Is there a gap in a qubit chain with the move 001 ↔ 010?

Each site of an infinite chain has the states |0⟩, |1⟩, and H = Σhᵢ, where hᵢ acts on 3 consecutive sites as P₁ + 2P₂, with orthogonal projectors on
P₁: |001⟩ − |010⟩
P₂: the span of |011⟩, |100⟩, |101⟩
Bound Δ, the infimum of the positive spectrum over all finite defects and domain walls between zero-energy states.

All bounds are rounded outwards (lower ones down, upper ones up). The percentage width comes from the printed bounds, as does the percentage after “at least”, which is rounded down.

The moves conserve the count N(1). Up to period 3, the repeating patterns on which no term acts are 0 and 1.

Upper bounds. H maps a finite defect in such patterns only to other shapes and positions of it, and any positive level among these is at least Δ. A search of hundreds of defects for low levels gave these examples:
- …111 00111 000… and …111 01011 000… form a closed class, which stays in place. On it 2H = [[13,−1], [−1,17]]. Here the lowest level is (15 − √5)/2 ≤ 6.382.
- …111 00 111… and …111 010 111… form a closed class, which stays in place. On it 2H = [[9,−1], [−1,13]]. Here the lowest level is (11 − √5)/2 ≤ 4.382.
- …111 000… cannot move. On it H = 2.

On 4 sites, h₁+h₂ splits the strings on which it acts into connected classes:
0001 0010 0100: [[1,−1,0], [−1,2,−1], [0,−1,5]]/2, characteristic polynomial 4x³ − 16x² + 15x − 2, eigenvalues 0.159, 1.18, 2.66
0011 0101 (and 1 more with this spectrum): [[5,−1], [−1,5]]/2, eigenvalues 2, 3
0110 (and 4 more with this spectrum): 2
1011: 4

On 5 sites, h₁+h₂+h₃ has these classes:
00001 00010 00100 01000: [[1,−1,0,0], [−1,2,−1,0], [0,−1,6,−1], [0,0,−1,5]]/2, characteristic polynomial 2x⁴ − 14x³ + 31x² − 23x + 3, eigenvalues 0.164, 1.20, 2.25, 3.39
00011 00101 00110 01001 01010: [[5,−1,0,0,0], [−1,6,0,−1,0], [0,0,5,0,−1], [0,−1,0,6,−1], [0,0,−1,−1,6]]/2, characteristic polynomial (x − 2)(4x² − 22x + 29)(4x² − 26x + 41), eigenvalues 2, (11 − √5)/4, (13 − √5)/4, (11 + √5)/4, …
00111 01011: [[5,−1], [−1,9]]/2, characteristic polynomial x² − 7x + 11, eigenvalues (7 − √5)/2, (7 + √5)/2
01100 (and 4 more with this spectrum): 4
01110 (and 5 more with this spectrum): 2
10001 10010 10100: [[5,−1,0], [−1,6,−1], [0,−1,9]]/2, characteristic polynomial 4x³ − 40x² + 127x − 128, eigenvalues 2.16, 3.18, 4.66
10011 10101: [[9,−1], [−1,9]]/2, eigenvalues 4, 5
11001 11010: [[5,−1], [−1,5]]/2, eigenvalues 2, 3

A short certificate, checked exactly, is M = 0.9{h₁,h₂} + 0.1{h₂,h₃} + {h₁,h₃} + ΣᵢΣ_P aᵢ(P) g(P) Pᵢ ≥ 0, where h = Σg(P) P:
projector | g | a₁, a₂, a₃ | g − Σa
P₁ | 1 | −1.7, 0.7, 0.05 | 1.95
P₂ | 2 | 0.01, 0.03, 0.01 | 1.95
The anticommutators have total weight 1 at each distance up to 2, as in H², and farther terms commute and have products ≥ 0. So the translates of M add up to at most H² − 1.95H, and Δ ≥ 1.95.

Lower bounds. Let εₘ be the least nonzero level of m consecutive terms with open ends. Terms more than 2 apart commute, so their products are ≥ 0, and ‖h‖ ≤ 2. Squaring the block and adding its translates, as Knabe did, then gives Δ ≥ (mεₘ − 2² × 2)/(m − 2), which no length below makes positive. More flexibly, a semidefinite program makes Σᵢⱼhᵢhⱼ/(m − |i − j|) − γΣhᵢ/m + Y⊗1 − 1⊗Y ≥ 0 on the block, where Y acts on the excited states of m − 1 terms, within each class of strings that they connect. Over all translates Y cancels and only distant products are missing, so H² ≥ γH and Δ ≥ γ.
m | largest matrix | εₘ ≥ | in the class of | unknowns in Y | γ | seconds
3 | 5 | 0.1641 | 00001 | 18 | 1.99999 | 0.09
4 | 9 | 0.1642 | 000001 | – | not run | 0.03
5 | 14 | 0.1642 | 0000001 | – | not run | 0.05
6 | 28 | 0.1642 | 00000001 | – | not run | 0.09
7 | 48 | 0.1642 | 000000001 | – | not run | 0.2
8 | 90 | 0.1642 | 0000000001 | – | not run | 0.3
9 | 165 | 0.1642 | 00000000001 | – | not run | 0.5

What mattered at m = 3. Each version of that inequality is limited by a worst block state (uncertified), whose products at distance 0, 1, … add up to about the best γ, in units of its energy. With Y = 0 it has 1, 64, 35% of its energy on successive terms, whereas Y forces equal shares.
version | % of its energy in the leading parts of h | products by distance | γ
Y = 0 | P₁: 87, P₂: 13 | 1.130, −1.520, 0.194 | none
full | P₂: 100 | 2.000, ≈0, ≈0 | 1.99999

So 1.99999 ≤ Δ ≤ 2, a width of under 0.001% of the upper bound. The level ε₉ ≤ 0.1643, with ≈0, ≈0, ≈0, ≈0, ≈0, <1, 2, 63, 35% of its energy on successive terms, lies at least 91% below Δ: the ends put it inside the bulk gap.